Extinction rate of branching run-and-tumble particles

Each site of an infinite chain is empty (0) or holds a particle (moving right, R, or left, L). Strings of adjacent sites change as follows:
R → 0 and L → 0 at rate 1 each
R0 → 0R and 0L → L0 at rate 1 each
R → L and L → R at rate 0.75 each
R0 → RR and 0L → LL at rate 0.5 each
RL → LR at rate 0.5
Bound the gap α above the empty state: the supremum of the rates at which the mean particle number decays exponentially from every finite start.

Bounds are rounded outwards (lower ones down, upper ones up). Percentages come from the printed bounds.

Let [w] count the occurrences of a pattern w, with * for any site, and let a prime denote the expected rate of change. Empty sites can be eliminated, as in [R0] = [R] − [RL] − [RR]. Then
[L]′ = −1.25[L] + 0.75[R] − 0.5[LL] − 0.5[RL]
[R]′ = 0.75[L] − 1.25[R] − 0.5[RL] − 0.5[RR]
[LL]′ = 0.5[L] − 5[LL] + 0.75[LR] + 0.25[RL] + 1.5[L*L] − 0.5[LLL] − [LRL] + 0.5[RLL]
[LR]′ = 0.75[LL] − 5.5[LR] + 0.5[RL] + 0.75[RR] + [LLR] + 0.5[LRL] + [LRR] + 0.5[RLR]
[RL]′ = 0.75[LL] − 4[RL] + 0.75[RR] + 3[R*L] − 2.5[RLL] − 2.5[RRL]
[RR]′ = 0.5[R] + 0.75[LR] + 0.25[RL] − 5[RR] + 1.5[R*R] − [RLR] + 0.5[RRL] − 0.5[RRR]

Lower bounds. These equations need not close. It is enough to find a combination F, at least a multiple of the particle number, with F′ ≤ −γF in every finite configuration; then α ≥ γ.
- F = [L] + [R] has F′ = −0.5[L] − 0.5[R] − 0.5[LL] − [RL] − 0.5[RR]. On the configurations R, L, RR, RL, LR, LL, −F′/F is 0.50, 0.50, 0.75, 1.00, 0.50, 0.75. In general −F′ − 0.5F = 0.5[RR] + [RL] + 0.5[LL] ≥ 0, so α ≥ 0.5.
- F = 50[L] + 50[R] − 9[LL] − 3[LR] − 16[RL] − 9[RR] = 40[R] + 41[L] + 3[0R] + 9[0L] + 7[R0] + [RR] has F′ = −29.5[L] − 29.5[R] + 5.75[LL] + 3[LR] + 8[RL] + 5.75[RR] − 13.5[L*L] + 4.5[LLL] − 3[LLR] + 7.5[LRL] − 3[LRR] − 48[R*L] − 13.5[R*R] + 35.5[RLL] + 7.5[RLR] + 35.5[RRL] + 4.5[RRR]. On the configurations R, L, RR, RL, LR, LL, −F′/F is 0.59, 0.59, 0.59, 0.61, 0.58, 0.59. In general −F′ − 0.57F = 1.38[RR] + 3.12[RL] + 0.71[LR] + 1.38[LL] + [0R0] + [0L0] + 13.5[R0R] + 48[R0L] + 8[RRR] + 11.5[RRL] + 5[RLR] + 11.5[RLL] + 13.5[L0L] + 2[LRR] + 5[LRL] + 2[LLR] + 8[LLL] ≥ 0, so α ≥ 0.57.

Upper bounds. Ending the process once its particles span more than 2 sites only speeds the decay. The shapes R, L, RR, RL, LR, LL then have the generator G = [[−2.25,0.75,0.5,0,0,0], [0.75,−2.25,0,0,0,0.5], [2,0,−5,0.75,0.75,0], [1,1,0.75,−4,0.5,0.75], [1,1,0.75,0,−6.5,0.75], [0,2,0,0.75,0.75,−5]]. The vector f = (20, 20, 17, 24, 12, 17) has −Gf = (21.5, 21.5, 18, 24.5, 12.5, 18) ≤ 1.08f, so α ≤ 1.08. Widths 1, 2, 3, 5, 7 with f optimized give 1.50, 1.08, 0.867, 0.711, 0.657 (the last in 2 s).

An F with F′ ≥ −γF likewise gives α ≤ γ. Linear programs over the patterns up to each length, verified in integers, give:
length | α ≥ | α ≤ | seconds
1 | 0.500 | 1.00 | 0.2
2 | 0.589 | 0.846 | 0.2
3 | 0.607 | 0.758 | 0.3
4 | 0.612 | 0.705 | 0.7
5 | 0.614 | 0.672 | 8

So 0.614 ≤ α ≤ 0.657, a width of 6.5% of the upper bound. Counts of single sites reach 76% of the upper bound.